An electron in a plane on a dipole of charges ±1 at a separation of 0.8: a lower bound from the local energy, built term by term

An electron moves in the xz plane around two fixed point charges on the z axis: A, of charge 1, at z = −0.4, and B, of charge −1, at z = 0.4. Its distances are a from A and b from B. E is the ground-state energy. In atomic units, without the constant Coulomb energy between A and B,
  H = −∇²/2 + V, with V = 1/b − 1/a.
A large variational calculation gives E ≈ −0.77812 (computed), and the continuum starts at 0. The task is to prove a lower bound without a basis set.

The configurations are |a − b| ≤ 0.8 ≤ a + b. Let c = (a² + b² − 0.64)/(2ab), the cosine of the angle between the directions to A and B. The lowest state is unique and has no nodes, so it is a function of a and b. With Δ = ∇²,
  |∇a|² = 1, |∇b|² = 1, ∇a·∇b = c, Δa = 1/a, Δb = 1/b.

The local energy of φ = exp(−S) is
  W = Hφ/φ = V + ΔS/2 − |∇S|²/2.
For any state ψ of this form, integration by parts gives ⟨ψ|H − W|ψ⟩ = ∫|∇ψ − ψ∇φ/φ|²/2 ≥ 0, so E ≥ inf W (Barta's inequality). Here S must be finite inside the region. It may have cusps, but no kink across a line, which would add a delta function to W. W is concave in the coefficients of S, so optimizing them is a convex problem with one constraint for each configuration, and only a few constraints are active. Adding a multiple of f to S changes W at the rate Δf/2 − ∇S·∇f. It can raise the best bound by at most its coefficient times the sum of these rates, weighted by the active constraints' Lagrange multipliers. Limits are for ε → 0⁺. Where W diverges, the constraint is that its leading coefficient is not negative, and the rates are those of that coefficient. The rates use the printed coefficients. Multipliers and optimized values are only computed. The multipliers add up to 1, apart from those where W diverges, and negligible ones are left out. “Proved” means that W ≥ the bound, with its denominators cleared, was verified rigorously for all configurations by Bernstein subdivision. Proved bounds are rounded down, and the gaps and their percentages come from the bounds and E as printed.

Start with S = αa + βb, for which
  W = (α − 2)/(2a) + (β + 2)/(2b) − α²/2 − β²/2 − αβc.
With β = −0.3 and α = 2.01, E ≥ −1.47 is proved, which leaves a gap of 0.69 to the computed E.
At the optimum, the active constraints are:
  (1) a = 1/ε, b = 1/ε + 0.8 (far away, on the axis, on the side of A): W → −α²/2 − αβ − β²/2, multiplier 0.65
  (2) a = 0.09, b = 0.71 (between A and B, on the side of A): W = −α²/2 + αβ − β²/2 + 50α/9 + 50β/71 − 6200/639, multiplier 0.35
Constraint (2) lies on a = 0.4 + 0.5ℓ, b = 0.4 − 0.5ℓ for some ℓ, where
  W = −(α − β)²/2 + 5(α − 2)/(4 + 5ℓ) + 5(β + 2)/(4 − 5ℓ).

Each new term comes from a scan of simple ones, with constants sized from the variational wave function. Every candidate in turn is added, with all the coefficients roughly optimized, and one is picked by how much of the gap it closes, with a penalty for a long Δf. The other candidates shown are sampled afterwards, favouring those that gain, but leaving out any that beat it or nearly tie. Pairs of the candidates shown are tried too, though some may be skipped. A pair is kept only if it looks clearly better than those tried that include the term picked and have no tiny coefficient. The search also tries dropping a term that it added earlier, or changing any constant in it. These tries are reported only when they are adopted.

Round 1. About 50 candidates are tried for a term γf, including these:
  f = b²/(3 + b), Δf = 4/(3 + b) − 5b/(3 + b)² + 2b²/(3 + b)³.
  f = ab, Δf = a/b + b/a + 2c. It makes ε²W → −2γ² at a = 1/ε + 0.8, b = 1/ε, so γ = 0.
  f = a/(1 + b), Δf = 1/(a(1 + b)) − a/(b(1 + b)²) − 2c/(1 + b)² + 2a/(1 + b)³.
  f = a/(0.3 + b), Δf = 1/(a(0.3 + b)) − a/(b(0.3 + b)²) − 2c/(0.3 + b)² + 2a/(0.3 + b)³.
One more from the sample is left out, because its weighted sum of rates is unreliable.
With all the coefficients optimized again:
  f | rates at (1), (2) | weighted sum | best γ | bound
  b²/(3 + b) | −1.7, 1.2 | −0.69 | −0.96 | −1.06
  a/(1 + b) | 0, 2.2 | 0.77 | 0.83 | −0.89
  a/(0.3 + b) | 0, 4.0 | 1.4 | 0.19 | −1.19
Keep a/(1 + b), so that S = αa + βb + γa/(1 + b).
With γ = 0.83, β = −0.22 and α = 1.55, E ≥ −0.888 is proved, which leaves a gap of 0.11.
At the optimum, the active constraints are:
  (1) a = 0.25, b = 0.86 (on the side of A): multiplier 0.9
  (2) a = 1/ε + 0.8, b = 1/ε (far away, on the axis, on the side of B): W → −α²/2 − αβ − β²/2, multiplier 0.1

Round 2. About 50 candidates are tried for a term δf, including these:
  f = ab/(0.5 + a + b), Δf = a/(b(0.5 + a + b)) + b/(a(0.5 + a + b)) + 2c/(0.5 + a + b) − a(3 + 2c)/(0.5 + a + b)² − b(3 + 2c)/(0.5 + a + b)² + 4ab(1 + c)/(0.5 + a + b)³.
  f = ln(2 + a), Δf = 1/(a(2 + a)) − 1/(2 + a)².
  f = ln(5 + a² + b²), Δf = 1064/(25(5 + a² + b²)²).
  f = ln(0.5 + a), Δf = 2/(a(1 + 2a)²).
  f = ln(a + b), Δf = 16/(25ab(a + b)²).
Two more from the sample are left out, because their weighted sums of rates are unreliable.
With all the coefficients optimized again:
  f | rates at (1), (2) | weighted sum | best δ | bound
  ab/(0.5 + a + b) | −0.16, −0.67 | −0.21 | −0.17 | −0.865
  ln(2 + a) | −0.050, 0 | −0.045 | −0.45 | −0.874
  ln(5 + a² + b²) | 0.33, 0 | 0.30 | 0.35 | −0.819
  ln(0.5 + a) | −0.74, 0 | −0.67 | −0.041 | −0.869
  ln(a + b) | −0.92, 0 | −0.83 | −0.099 | −0.843
Keep ln(5 + a² + b²), so that S = αa + βb + γa/(1 + b) + δ ln(5 + a² + b²).
With δ = 0.36, γ = 1.16, β = −0.351 and α = 1.356, E ≥ −0.82 is proved, which leaves a gap of 0.042.

So far, S = 1.356a − 0.351b + 1.16a/(1 + b) + 0.36 ln(5 + a² + b²)
gives E ≥ −0.82. The gap is 6.1% of the first one, and 5.4% of the binding energy.

The search went further. Those steps are left out, as each gained little or was not proved, but they did lead to a better bound. The best one proved is E ≥ −0.815, which leaves a gap of 0.037, and comes from
  S = 1.41a − 0.35b + 0.9a/(1 + b) + 0.34 ln(5 + a² + b²) + 0.1a/(0.3 + b).